Casimir bounds for Fe₇ as a sulfide-bridged vertex-sharing double cubane

Sites 1, 2, 3 are Fe³⁺ (s = 5/2); sites 4, 5, 6, 7 are Fe²⁺ (s = 2). H = Σ J Sᵢ·Sⱼ over 12 bonds (model values, cm⁻¹):
J = 400 on 1–2, 1–3, 2–3
J = 200 on 1–4, 2–4, 3–4
J = 50 on 4–5, 4–6, 4–7, 5–6, 5–7, 6–7
Bound E₀, the lowest of its 135,000 energies, by splitting H into solvable pieces.

Bounds are rounded outwards (lower ones down, upper ones up). Gaps, the slack and its shares come from the printed numbers.

If H is a sum of pieces, E₀ is at least the sum of their lowest eigenvalues. S(A) sums the spins on the sites A, so S(A)² = Σ s(s+1) + 2Σ Sᵢ·Sⱼ. Two such spins of sizes a and b, coupled to c (written a ⊗ b → c), have S(A)·S(B) = [c(c+1) − a(a+1) − b(b+1)]/2. Images are under the 36 symmetries generated by (2 3), (1 2), (6 7) and (5 6).

Minimizing each bond, E₀ ≥ −3×400×(5/2)×(5/2 + 1) − 3×200×2×(5/2 + 1) − 6×50×2×(2 + 1) = −16500. That would need S₄·S(1,2,3,5,6,7) = −3×7 − 3×6 = −39, below its minimum −29.

A star is a site with some of its neighbours. A linear program shares the couplings among stars:
  200 S₁·S(2,3,4) ≥ −200×(5/2)×(7 + 1) = −4000; likewise S₂·S(1,3,4) and S₃·S(1,2,4)
  25 S₄·S(5,6,7) ≥ −25×2×(6 + 1) = −350
  25 S₅·S(4,6,7) ≥ −25×2×(6 + 1) = −350; likewise S₆·S(4,5,7) and S₇·S(4,5,6)
Pairs in several pieces get their full J: 2×200 = 400 on 1–2; 2×25 = 50 on 4–5, 5–6 (and pairs equivalent by symmetry). So E₀ ≥ −3×4000 − 350 − 3×350 = −13400. No weights do better: ⟨Sᵢ·Sⱼ⟩ = −7.5 on 1–2, 1–3, 2–3; −5 on 1–4, 2–4, 3–4; −14/3 on 4–5, 4–6, 4–7, 5–6, 5–7, 6–7 obeys all such inequalities at this energy. But it makes S(1,2,3,4)² = 32.25 + 2×(−3×7.5 − 3×5) = −42.75, below its minimum 0.75.

Adding triangles and tetrahedra:
  100 S(1,2,3,4)² ≥ 100×(1/2)×(3/2) = 75
  25 S(4,5,6,7)² ≥ 0
  100 S(1,2,3)² ≥ 100×(1/2)×(3/2) = 75
Pairs in several pieces get their full J: 2×200 = 400 on 1–2. Subtract the squares' s(s+1) terms, 600×8.75 + 200×6 = 6450. So E₀ ≥ 75 + 75 − 6450 = −6300. Bicliques such as S(1,2)·S(3,4) gain nothing.

S(A)², S(B)² and S(A)·S(B) commute, so mixed pieces are solvable too, bonded or not:
  50 S₄·S(1,2,3,5,6,7) + 18 S(1,2,3,5,6,7)² is least at 2 ⊗ 5/2 → 1/2: 50×(−7) + 18×8.75 = −192.5
  −36 S(1,2,3)·S(5,6,7) + 32 S(1,2,3)² + 7 S(5,6,7)² is least at 1/2 ⊗ 1 → 3/2: −36×0.5 + 32×0.75 + 7×2 = 20
  150 S₄·S(1,2,3) + 150 S(1,2,3)² is least at 2 ⊗ 3/2 → 1/2: 150×(−4.5) + 150×3.75 = −112.5
Pairs in several pieces get their full J: 300 + 64 + 36 = 400 on 1–2; 150 + 50 = 200 on 1–4; 36 − 36 = 0 on 1–5; 36 + 14 = 50 on 5–6. Subtract the squares' s(s+1) terms, 75×6 + 600×8.75 = 5700. So E₀ ≥ −192.5 + 20 − 112.5 − 5700 = −5985.

Any state's mean energy bounds E₀ from above. A collinear state with 2, 4, 5 down frustrates 1–3, 2–4, 4–5, 6–7 and gives −2×2500 − 2×1000 − 4×200 + 2×200 + 1000 + 2500 = −3900. In a coupled state Sᵢ acts as gᵢS(A) (projection theorem), with g = 1 at first. Joining A to B adds the energy K times the product S(A)·S(B), where K = Σ J gᵢgⱼ over the bonds between them:
  S₁ with S₃, 5/2 ⊗ 5/2 → 3: product (12 − 8.75 − 8.75)/2 = −2.75, K = 400, energy −1100; g scales by 1/2 and 1/2.
  S₆ with S₇, 2 ⊗ 2 → 0: product (0 − 6 − 6)/2 = −6, K = 50, energy −300.
  S(1,3) with S₂, 3 ⊗ 5/2 → 1/2: product (0.75 − 12 − 8.75)/2 = −10, K = 2×400×(1/2) = 400, energy −4000; g scales by (12 − 10)/0.75 = 8/3 and −5/3.
  S(1,2,3) with S₄, 1/2 ⊗ 2 → 3/2: product (3.75 − 0.75 − 6)/2 = −1.5, K = 2×200×(4/3) + 200×(−5/3) = 200, energy −300; g scales by (0.75 − 1.5)/3.75 = −1/5 and 6/5.
  S(1,2,3,4) with S₅, 3/2 ⊗ 2 → 1/2: product (0.75 − 3.75 − 6)/2 = −4.5, K = 50×(6/5) = 60, energy −270.
So E₀ ≤ −1100 − 2×300 − 4000 − 270 = −5970, with S = 1/2 carried by S(1…5).

method | certified E₀ | relative gap to −5971.2
12 bonds | ≥ −16500.0 | 176%
+ 81 stars | ≥ −13400.0 | 124%
+ 10 triangles and tetrahedra | ≥ −6300.0 | 5.5%
+ 6 bicliques | ≥ −6300.0 | 5.5%
3 pieces as above | ≥ −5985.0 | 0.23%
best mixed pieces found (0.1 s) | ≥ −5983.6 | 0.21%
SDP, ⟨O†O⟩ ≥ 0 for O linear in the spins (5 moments, <0.1 s) | ≥ −6150.1 | 3.0%
SDP, O quadratic (33 moments, <0.1 s) | ≥ −6006.8 | 0.60%
collinear | ≤ −3900.0 | 35%
coupled | ≤ −5970.0 | 0.020%
matrix-product state (5 multiplets kept, S = 1/2, 0.6 s) | ≤ −5971.2 | 0

Uncertified ⟨Sᵢ·Sⱼ⟩, averaged over images, in the matrix-product state (coupled state in brackets): −4.25 (−4.25) on 1–2, −0.50 (−0.50) on 1–4, −1.82 (−1.80) on 4–5, −2.00 (−2.00) on 5–6. The last split's slack, −5971.2 + 5985 = 13.8, divides among its pieces by how far their means in that state (from unrounded correlations) exceed their minima:
piece | mean | minimum | share with images
−36 S(1,2,3)·S(5,6,7) + 32 S(1,2,3)² + 7 S(5,6,7)² | 32.05 | 20 | 87%
150 S₄·S(1,2,3) + 150 S(1,2,3)² | −111.57 | −112.5 | 7%
50 S₄·S(1,2,3,5,6,7) + 18 S(1,2,3,5,6,7)² | −191.70 | −192.5 | 6%